Extinction rate of a population with threshold infection and drift

Each site of an infinite chain is empty (0) or holds a particle (1). Strings of adjacent sites change as follows:
1 → 0 at rate 1
100 → 110, 001 → 011 and 101 → 111 at rate 0.5 each
01 → 10 at rate 0.5
Bound the gap α above the empty state: the supremum of the rates at which the mean particle number decays exponentially from every finite start.

Bounds are rounded outwards (lower ones down, upper ones up). The percentage width comes from the printed bounds.

Let [w] count the occurrences of a pattern w, with * for any site, and let a prime denote the expected rate of change. Empty sites can be eliminated, as in [10] = [1] − [11]. Then
[1]′ = −[11] − 0.5[1*1] + 0.5[111]
[11]′ = [1] − 3.5[11] + 0.5[1*1]
[1*1]′ = 1.5[11] − 3[1*1] − [111] + 1.5[1**1] − 1.5[1*11] − 0.5[11*1] + [1111]
[111]′ = [11] + 0.5[1*1] − 5[111] + 0.5[11*1]

Lower bounds. These equations need not close. It is enough to find a combination F, at least a multiple of the particle number, with F′ ≤ −γF in every finite configuration; then α ≥ γ.
- F = [1] has F′ = −[11] − 0.5[1*1] + 0.5[111]. On the configurations 1, 11, 101, 111, 1001, 1011, 1101, 1111, −F′/F is 0, 0.50, 0.25, 0.67, 0, 0.50, 0.50, 0.75. In general −F′ = [11] + 0.5[101] ≥ 0, which does not show decay.
- F = 3[1] − [11] = 2[1] + [01] has F′ = −[1] + 0.5[11] − 2[1*1] + 1.5[111]. On the configurations 1, 11, 101, 111, 1001, 1011, 1101, 1111, −F′/F is 0.33, 0.30, 0.67, 0.36, 0.33, 0.56, 0.56, 0.39. In general −F′ − 0.3F = 0.1[010] + 2[101] + 0.4[111] ≥ 0, so α ≥ 0.3.
- F = 100[1] − 38[11] − 23[1*1] + 16[111] = 55[1] + 22[01] + 23[001] + 7[011] has F′ = −38[1] + 14.5[11] + 8[1*1] − 7[111] − 34.5[1**1] + 34.5[1*11] + 19.5[11*1] − 23[1111]. On the configurations 1, 11, 101, 111, 1001, 1011, 1101, 1111, −F′/F is 0.38, 0.38, 0.38, 0.39, 0.55, 0.38, 0.45, 0.40. In general −F′ − 0.37F = 0.78[1] + 0.73[101] + 1.37[111] + 0.22[0100] + 34.5[1001] + 14.78[1101] + 3.5[1111] ≥ 0, so α ≥ 0.37.

Upper bounds. Ending the process once its particles span more than 3 sites only speeds the decay. The shapes 1, 11, 101, 111 then have the generator G = [[−2,1,0,0], [2,−3.5,0.5,1], [2,0.5,−4.5,0.5], [0,2,1,−4.5]]. The vector f = (20, 24, 16, 17) has −Gf = (16, 19, 11.5, 12.5) ≤ 0.800f, so α ≤ 0.800. Widths 2, 4, 6, 9, 12 with f optimized give 1.15, 0.618, 0.478, 0.420, 0.4060 (the last in 5 s).

An F with F′ ≥ −γF likewise gives α ≤ γ. Linear programs over the patterns up to each length, verified in integers, give:
length | α ≥ | α ≤ | seconds
1 | none | 1.00 | 0.2
2 | 0.313 | 0.776 | 0.2
3 | 0.382 | 0.571 | 0.2
4 | 0.3961 | 0.490 | 0.2
5 | 0.3998 | 0.451 | 0.3
6 | 0.4010 | 0.431 | 0.6
8 | 0.4015 | 0.412 | 10

So 0.4015 ≤ α ≤ 0.4060, a width of 1.1% of the upper bound. Of the lengths tried, 2 is the first to prove exponential extinction.